The fourth electron miniband of a CdTe/CdMgTe superlattice with seven layers in 21 nm

At zero in-plane momentum, an electron's envelope u(z) has H = −(d/dz) p (d/dz) + V, with p = (38.1/m) meV nm² for a relative mass m. These model layers repeat without end:

layer | material | d (nm) | V (meV) | m
1 | Cd0.7Mg0.3Te | 0.5 | 360 | 0.12
2 | CdTe | 6 | 0 | 0.1
3 | Cd0.7Mg0.3Te | 0.8 | 360 | 0.12
4 | CdTe | 7 | 0 | 0.1
5 | Cd0.7Mg0.3Te | 1.5 | 360 | 0.12
6 | CdTe | 4 | 0 | 0.1
7 | Cd0.9Mg0.1Te | 1.2 | 120 | 0.11

Enclose miniband 4 for all Bloch vectors, in meV.

All bounds are rounded outwards (lower ones down, upper ones up). Widths, gaps and percentages come from the printed bounds.

A free (Neumann) cut lets u jump, so it can only lower the levels. A hard (Dirichlet) one forces u = 0, and can only raise them. Neither leaves any dependence on the Bloch vector. Cutting all seven interfaces leaves boxes with levels V + p(jπ/d)², from j = 0 if free and j = 1 if hard. Here p ≈ 317.50, 381.00, 317.50, 381.00, 317.50, 381.00, 346.36 and pπ²/d² ≈ 12534, 104.45, 4896.2, 76.741, 1392.7, 235.02, 2373.9. Rounded outwards, the free levels start 0, 0, 0, 76, 104 and the hard ones 77, 105, 236, 307, 418.

Cutting through the middles of layers 1, 3 and 5 leaves three wells.

between layers | lowest free levels ≥ | lowest hard levels ≤
1 and 3 | 26.4, 145.0 | 82.7, 331.0
3 and 5 | 29.9, 131.4, 319.7 | 56.0, 224.2, 505.2
5 and 1 | 58.5, 228.2 | 102.6, 407.5

Sorted, these put miniband 4 in [131.4, 224.2] and miniband 5 above 145.0, which doesn't separate them.

Each level is certified by a count. A layer's solution with end values u and w gives ⟨H − E⟩ = a(u² + w²) − 2buw, where q = √(|E − V|/p), a = pq cot qd and b = pq/sin qd (hyperbolic if E < V). Adding these forms gives an exact Schur complement, a cyclic matrix in which neighbouring interfaces couple by −b (the last by +b if u is antiperiodic). So the levels below E number Σ ⌊qd/π⌋, over layers with E > V, plus that matrix's negative pivots (Wittrick–Williams).

By Floquet theory the bottom of miniband 4 is the fourth antiperiodic level. At E = 150.8, with p and q unrounded in the later columns:

layer | E − V | q | qd | a | b
1 | −209.2 | 0.8117 | 0.406 | 669.49 | 617.90
2 | 150.8 | 0.6291 | 3.775 | 326.57 | −405.10
3 | −209.2 | 0.8117 | 0.649 | 451.15 | 370.30
4 | 150.8 | 0.6291 | 4.404 | 76.39 | −251.57
5 | −209.2 | 0.8117 | 1.218 | 307.20 | 167.19
6 | 150.8 | 0.6291 | 2.517 | −332.17 | 409.62
7 | 30.8 | 0.2982 | 0.358 | 276.21 | 294.89

From the interface before layer 1, the diagonal is 945.70, 996.06, 777.72, 527.54, 383.59, −24.97, −55.96 and the corner entry 294.89. These rounded entries have pivots 946, 592, 501, 254, 134, −233, 5.7, of the same signs as the exact ones, so the count is 2 + 1 = 3 and the bottom is above 150.8.

The top of miniband 4 is the fourth periodic level. At E = 165.3:

layer | E − V | q | qd | a | b
1 | −194.7 | 0.7831 | 0.392 | 667.12 | 619.06
2 | 165.3 | 0.6587 | 3.952 | 238.67 | −346.33
3 | −194.7 | 0.7831 | 0.626 | 447.49 | 372.06
4 | 165.3 | 0.6587 | 4.611 | 25.59 | −252.26
5 | −194.7 | 0.7831 | 1.175 | 301.10 | 169.83
6 | 165.3 | 0.6587 | 2.635 | −451.96 | 516.96
7 | 45.3 | 0.3616 | 0.434 | 270.28 | 297.90

From the interface before layer 1, the diagonal is 937.40, 905.79, 686.16, 473.08, 326.69, −150.86, −181.68 and the corner entry −297.90. These rounded entries have pivots 937, 497, 445, 162, −66.4, 283, −9.7, of the same signs as the exact ones, so the count is 2 + 2 = 4 and the top is below 165.3.

Bisecting on the same count gives the levels for each choice of cut:

cut at | bottom ≥ | top ≤ | excess over the last row's width | time
every interface | 76 | 307 | 1508% | –
every barrier | 131.4 | 224.2 | 546% | 0.6 s
middle of layer 1 only | 144.8 | 168.5 | 65% | 0.1 s on average
middle of layer 2 only | 89 | 194 | 631% | –
middle of layer 3 only | 144.7 | 196.4 | 260% | –
middle of layer 4 only | 86.1 | 172.4 | 501% | –
middle of layer 5 only | 145.8 | 169.3 | 64% | –
middle of layer 6 only | 92 | 201 | 659% | –
middle of layer 7 only | 147.7 | 165.3 | 22% | –
no cut | 150.88 | 165.25 | – | 76 ms

The free cut in layer 3 loses about 6.2 at the bottom. Adding γu² just after it and subtracting γu² just before it changes nothing in the uncut crystal, but makes the bound 149.01 at γ = 36, 150.88 at γ = 71 and 141.88 at γ = 140 meV nm. These γ are chosen from the uncut crystal's edge state, as about half, once and twice its p(du/dz)/u ≈ 71.4 there.

With no cut, the bottom is also at most 150.89 and the top at least 165.24, so the width lies in [14.35, 14.37]. Miniband 3 ends in [86.15, 86.16], so the gap below lies in [64.72, 64.74]. Miniband 5 starts in [207.69, 207.70], so the gap above lies in [42.44, 42.46].